The dipole moment μ_z of thiophenolate from energy bounds alone

Thiophenolate, C₆H₅S⁻, is the planar ring C(S)–CH–CH–CH–CH–CH, numbered 1 to 6 in that order, with S7 on C1. The ring atoms lie on a circle in the yz plane, with z pointing from its centre to C1 and numbers increasing from +z towards +y, and outside bonds are radial. Its bonds, and their symmetric copies, are C1–C2 = 1.43, C2–C3 = 1.39, C3–C4 = 1.40, C1–S7 = 1.74 and C–H = 1.09 Å. Ĥ is the Coulomb Hamiltonian of 8 π electrons (50 more are frozen) in 7 orbitals: π₁² π₂² π₃² π₄² of Hartree–Fock (RHF) in cc-pVDZ, and the 3 virtual π combinations closest to the STO-3G space. Its rounded integrals define a finite-basis problem, not the continuum one. Energies are in mEh, with totals counted from E(RHF) = −627.683 Eh. The Fock levels are π₁ −343, π₂ −203 (28% on C1), π₃ −184 (26% each on C3 and C5), π₄ −71 (63% on S7), π₅ 402 (26% each on C2 and C6), π₆ 406 (36% on C1) and π₇ 623 (20% on C1). Percentages are uncertified weights of orbitals on atoms and, below, of vectors in excitations i → a of the RHF determinant (only the largest are listed).

ψ is the lowest of 260 ¹A₁ states (in C₂v), and A is the dipole moment μ_z, Σqz over all charges q, about the centre of nuclear charge (in D). Operators are projected on these states. Enclose ⟨A⟩ in ψ from the concavity of the lowest energy of Ĥ + λA, using a sharp floor under the second level and these trial states, found anew at each λ in fixed orbitals: Ritz vectors in the Hartree–Fock determinant's Krylov spaces. Bounds are rounded outwards. Widths are taken from the printed bounds; other table entries, intermediate steps and diagnostics use unrounded values.

As exceptions, the worked example's bounds on ⟨A⟩, its δ, each λ* and ratios quoted in the text come from the printed numbers. The Ritz bound U is rounded up, and Temple's L down.

Shell by shell, RHF gives −12.721 (frozen electrons) + 2×4.350 (π₁) − 2×0.037 (π₂) + 2×4.201 (π₃) − 2×5.382 (π₄) ≈ −6.46. A's spectrum lies between A₋ = −37.4 and A₊ = 40.1. With ψ as a trial state, the lowest ¹A₁ level of Ĥ + λ(A + 6.5) obeys E₀(λ) ≤ E₀(0) + λ(⟨A⟩ + 6.5). So ⟨A⟩ is enclosed by a Ritz bound U ≥ E₀(0) and Temple's L = E − σ²/(β − E) ≤ E₀(±λ), where E and σ are a trial state's mean energy and spread. β is the second level (at λ = 0, 84% π₄ → π₆) rounded down, and is proved by an untimed Cholesky factorization after lifting the lowest state. λ is in mEh per D.

Krylov 4 (4 functions) has U = −61.38. At λ = 5, L = −65.282 − 26.024²/(255 + 65.282) ≈ −67.40, so ⟨A⟩ ≥ −6.5 + (−67.40 + 61.38)/5 ≈ −7.8. At λ = −2, L = −61.648 − 19.855²/(205 + 61.648) ≈ −63.13, so ⟨A⟩ ≤ −6.5 + (−61.38 + 63.13)/2 ≈ −5.6.
λ | E | σ | β | L | ⟨A⟩
−10 | −74.52 | 39.6 | 134 | −82.03 | ≤ −4.4
−5 | −64.14 | 22.6 | 179 | −66.25 | ≤ −5.5
−2 | −61.65 | 19.9 | 205 | −63.13 | ≤ −5.6
−1 | −61.38 | 20.0 | 213 | −62.84 | ≤ −5.0
−0.5 | −61.35 | 20.3 | 217 | −62.83 | ≤ −3.6
0 | −61.38 | 20.6 | 221 | −62.89 | –
1 | −61.65 | 21.4 | 229 | −63.24 | ≥ −8.4
2 | −62.18 | 22.5 | 236 | −63.88 | ≥ −7.8
5 | −65.28 | 26.0 | 255 | −67.40 | ≥ −7.8
10 | −75.04 | 31.4 | 271 | −77.89 | ≥ −8.2
20 | −108.96 | 41.1 | 220 | −114.09 | ≥ −9.2

Summed over excited states, the uncertified curvature −E₀″(0) is χ = 2×5.12²/283 (84% π₄ → π₆) + 2×1.89²/368 (30% π₄ → π₇) + 2×1.90²/392 (44% π₃ → π₅) + 2×3.09²/433 (34% π₂ → π₆) + … ≈ 0.285. If the uncertainty δ = U − L(0) = 1.51 and χ stayed constant, ±λ would give a width of 2δ/λ + χλ, which is least, 1.9, at λ* = √(3.02/0.285) ≈ 3.3. Of the actual 2.2, rounding aside, about 46% comes from curvature, 41% from the errors of L and the rest from the error of U. Upper bounds E cannot replace L: doing so at λ = ±0.2 would claim [−6.664, −6.611], and miss the true −6.688.

For each trial space, trying round λ in a range set by λ*, the excitation gap and A's spread, and with the width in units of 0.230, the distance from RHF's −6.458 to the uncertified true −6.688:
trial | dimension | ms each | δ | λ* | best λ tried | lower | upper | width
RHF | 1 | <0.1 | 220 | 39 | 20, −10 | −24 | 35 | 260
Krylov 2 | 2 | 0.1 | 28 | 14 | ±10 | −11 | 0 | 48
Krylov 4 | 4 | 0.2 | 1.5 | 3.3 | 5, −2 | −7.8 | −5.6 | 9.6
Krylov 6 | 6 | 0.3 | 0.095 | 0.82 | ±1 | −6.95 | −6.45 | 2.2
Krylov 8 | 8 | 0.4 | 0.012 | 0.29 | ±0.2 | −6.78 | −6.60 | 0.78
Krylov 12 | 12 | 0.5 | 0.00015 | 0.032 | ±0.05 | −6.698 | −6.677 | 0.091

From Krylov 4 to Krylov 12, δ shrinks 10000-fold and the width 100-fold. The RHF value, −6.4577, is first excluded by Krylov 8, and Krylov 12 proves that correlation in this space lowers ⟨A⟩ by 0.219 to 0.241 D. ⟨A⟩ is negative, as Krylov 4 is the first to prove. Of the uncertified shift, −0.230, changes of occupation (chiefly π₂ −0.041, π₃ −0.067, π₄ −0.030, π₅ +0.072 and π₆ +0.066) supply 0.325. The other −0.555 is off-diagonal, A_pq times the density matrix, with its largest terms from π₂–π₄ (2×6.62×(−0.0305) ≈ −0.40), π₄–π₆ (2×4.40×(−0.0181) ≈ −0.16) and π₃–π₅ (2×3.30×0.0116 ≈ 0.077).